Spin conditions in density-matrix bounds: nitric oxide (NO), (11e, 8o)

The bond length is set to 1.14 Å. H is the Coulomb Hamiltonian of 11 electrons in the 8 natural orbitals of a ²B₁ CASSCF/cc-pVDZ solution, with 2 inner orbitals (2 a₁) kept full. This finite model is defined by its integrals in double precision, and its lower bounds say nothing about the continuum.

Orbitals (C2v labels; main atomic weights):
1 (a₁): mainly s (σ); O 2s 78%, N 2s 17%
2 (a₁): σ on N; N 2s 67%, N 2p 14%
3 (b₁): π; O 2p 67%, N 2p 32%
4 (a₁): σ; O 2p 54%, N 2p 42%
5 (b₂): π; O 2p 63%, N 2p 36%
6 (b₁): π*; N 2p 68%, O 2p 31%
7 (b₂): π*; N 2p 63%, O 2p 35%
8 (a₁): σ*; N 2p 39%, O 2p 27%, N 2s 15%

The determinant Φ with occupations |22222100⟩ and unpaired spins up lies at −129.2514 hartree. E is H's lowest doublet eigenvalue, in millihartree (mEh) from there, and −E will be called the correlation energy. How much does each way of imposing the spin tighten the lower bound, and can the bounds order the doublet and the quartet of this H?

Energy bounds are rounded outwards (lower ones down, upper ones up). The gaps and percentages that follow come from the printed numbers.

⟨H⟩ is linear in the one- and two-electron density matrices (the moments), so its minimum under conditions that every state obeys is a lower bound, here certified in interval arithmetic. The minimizing moments are called the optimum. With annihilators a, occupations n = a†a and their total N, ⟨B†B⟩ ≥ 0 for any linear combination B of monomials aa (D), a†a† (Q) or a†a (G). For aaa (T1) or a†aa (T2), the three-electron terms cancel in ⟨B†B + BB†⟩ ≥ 0. T2′ is ⟨B†B + CC†⟩ ≥ 0, where C is of type a†aa and B adds single annihilators to it.

Full CI (252 ²B₁ functions) gives a state Ψ with the leading weights |22222100⟩ 0.939, |22220120⟩ 0.020, |22121210⟩ 0.016, |22211111⟩ 0.0096, |22112201⟩ 0.0049, |22202102⟩ 0.0034 and occupations 1.998, 1.993, 1.977, 1.976, 1.931, 1.022, 0.077, 0.026. Ψ proves E ≤ −122.868 and is numerically exact, so a lower bound's gap to that is its own slack. The lowest quartet (⁴B₁, led by |22221110⟩ 0.973, |22121210⟩ 0.0085) is at most 189.077 and the lowest sextet (⁶B₁, led by |22211111⟩ 0.667, |21221111⟩ 0.223) is at most 1079.7.

With only ⟨X(N − 11)⟩ = 0, for X = 1 or a†a, every spin is admitted. ⟨X(S_z − 1/2)⟩ = 0 admits every S ≥ 1/2. ⟨S²⟩ = 3/4 can also be put on spin-averaged moments. One can also fix ⟨S²⟩ together with any S_z of the doublet. In the top component, S_z = 1/2, which is Ψ's and has 6 ↑ and 5 ↓ electrons, ⟨S₋S₊⟩ = 3/4 − 1/2×3/2 = 0, so ⟨XS₊⟩ = 0 as well.

Lower bounds on E, with gaps over the correlation energy (– was not run):
imposed | moments | DQG | DQG+T1 | DQG+T1+T2′ | seconds | ⟨S²⟩ at DQG
no spin | 352 | −137.17 (12%) | −134.44 (9.4%) | −123.878 (0.82%) | 0.4/0.8/4.5 | 0.80
S², averaged | 352 | −136.70 (11%) | −134.35 (9.3%) | −123.844 (0.79%) | 0.3/0.7/3.9 | 0.75
S_z = 1/2 alone | 876 | −131.14 (6.7%) | −129.19 (5.1%) | – | 1.6/2.9 | 0.76
S², S_z = 1/2, S₊ | 876 | −130.43 (6.2%) | −128.82 (4.8%) | −123.309 (0.36%) | 1.5/3.0/17 | 0.75

The top component closes 45% of the averaged DQG gap.

With S_z = 1/2 alone, the DQG optimum breaks ⟨XS₊⟩ = 0 for X = a†₆↓a₆↑.
term of XS₊ | Ψ | that optimum
a†₁↑a†₆↓a₆↑a₁↓ | 0.000 | 0.000
a†₂↑a†₆↓a₆↑a₂↓ | 0.000 | 0.000
a†₃↑a†₆↓a₆↑a₃↓ | 0.000 | 0.000
a†₄↑a†₆↓a₆↑a₄↓ | 0.000 | 0.000
a†₅↑a†₆↓a₆↑a₅↓ | 0.000 | 0.001
n₆↓ − n₆↑n₆↓ | 0.001 | 0.005
a†₆↓a†₇↑a₇↓a₆↑ | 0.000 | 0.002
a†₆↓a†₈↑a₈↓a₆↑ | 0.000 | −0.001
sum | 0.001 (0 before rounding) | 0.007

Even in the top component, the DQG optimum violates T1, for example on orbitals 2 [σ on N], 5 [π] and 7 [π*]. Take B₁ = a₅↓a₂↓a₂↑ and B₂ = a₇↓a₇↑a₅↓ (braces are anticommutators).
rounded mean of | Ψ | DQG
{B₁†, B₁} = n₂↑n₂↓n₅↓ + (1−n₂↑)(1−n₂↓)(1−n₅↓) = 1 − n₂↑ − n₂↓ − n₅↓ + n₂↑n₂↓ + n₂↑n₅↓ + n₂↓n₅↓ | 0.9630 | 0.9609
{B₂†, B₂} = n₅↓n₇↑n₇↓ + (1−n₅↓)(1−n₇↑)(1−n₇↓) | 0.0040 | 0.0022
{B₁†, B₂} = [n₅↓ + (1−n₅↓)]a†₂↑a†₂↓a₇↓a₇↑ = a†₂↑a†₂↓a₇↓a₇↑ | −0.0514 | −0.0567
In the last column the cross term's size exceeds the Cauchy–Schwarz limit √(0.9609×0.0022) = 0.0460. For B = B₁ + 13B₂, ⟨B†B + BB†⟩ = 0.9609 + 169×0.0022 − 26×0.0567 = −0.1415, against 0.3026 in Ψ. Alone, this 2×2 block gives E ≥ −130.40, closing 0.4% of the gap.

There too, the DQG optimum violates T2, for example on orbitals 3 [π], 4 [σ], 6 [π*] and 8 [σ*]. Take B₁ = a†₄↑a₈↓a₃↓ and B₂ = a†₈↑a₈↓a₆↓.
rounded mean of | Ψ | DQG
{B₁†, B₁} = n₃↓(1−n₄↑)n₈↓ + (1−n₃↓)n₄↑(1−n₈↓) = n₄↑ − n₃↓n₄↑ + n₃↓n₈↓ − n₄↑n₈↓ | 0.0196 | 0.0227
{B₂†, B₂} = n₆↓(1−n₈↑)n₈↓ + (1−n₆↓)n₈↑(1−n₈↓) | 0.0076 | 0.0038
{B₁†, B₂} = [n₈↓ + (1−n₈↓)]a†₃↓a†₈↑a₆↓a₄↑ = a†₃↓a†₈↑a₆↓a₄↑ | −0.0108 | −0.0115
In the last column the cross term's size exceeds the Cauchy–Schwarz limit √(0.0227×0.0038) = 0.0093. For B = B₁ + 2B₂, ⟨B†B + BB†⟩ = 0.0227 + 4×0.0038 − 4×0.0115 = −0.0081, against 0.0068 in Ψ. Alone, this 2×2 block gives E ≥ −130.40, closing 0.4% of the gap.

With averaged moments, the DQG optimum violates T1, for example on orbitals 5 [π] and 6, 7 [π*]. Take B₁ = a₆↓a₆↑a₅↑ and B₂ = a₇↓a₇↑a₅↑.
rounded mean of | averaged Ψ | DQG
{B₁†, B₁} = n₅↑n₆↑n₆↓ + (1−n₅↑)(1−n₆↑)(1−n₆↓) = 1 − n₅↑ − n₆↑ − n₆↓ + n₅↑n₆↑ + n₅↑n₆↓ + n₆↑n₆↓ | 0.0132 | 0.0119
{B₂†, B₂} = n₅↑n₇↑n₇↓ + (1−n₅↑)(1−n₇↑)(1−n₇↓) | 0.0040 | 0.0035
{B₁†, B₂} = [n₅↑ + (1−n₅↑)]a†₆↑a†₆↓a₇↓a₇↑ = a†₆↑a†₆↓a₇↓a₇↑ | 0.0001 | −0.0089
In the last column the cross term's size exceeds the Cauchy–Schwarz limit √(0.0119×0.0035) = 0.0065. For B = B₁ + 2B₂, ⟨B†B + BB†⟩ = 0.0119 + 4×0.0035 − 4×0.0089 = −0.0097, against 0.0296 in the averaged Ψ.

The quartet is bounded with averaged moments and ⟨S²⟩ = 15/4. With the top component's bounds and the two trial energies, that encloses its height above the doublet.
conditions | quartet ≥ | at least | at most
DQG | 157.0 | 157.0 − (−122.868) = 279.868 | 189.077 − (−130.43) = 319.507
DQG+T1 | 169.36 | 169.36 − (−122.868) = 292.228 | 189.077 − (−128.82) = 317.897
DQG+T1+T2′ | 180.00 | 180.00 − (−122.868) = 302.868 | 189.077 − (−123.309) = 312.386
DQG proves that the doublet is the lower of the two in these orbitals, and the last rung pins the splitting to a width of 9.518, or 3.1% of the trial energies' difference.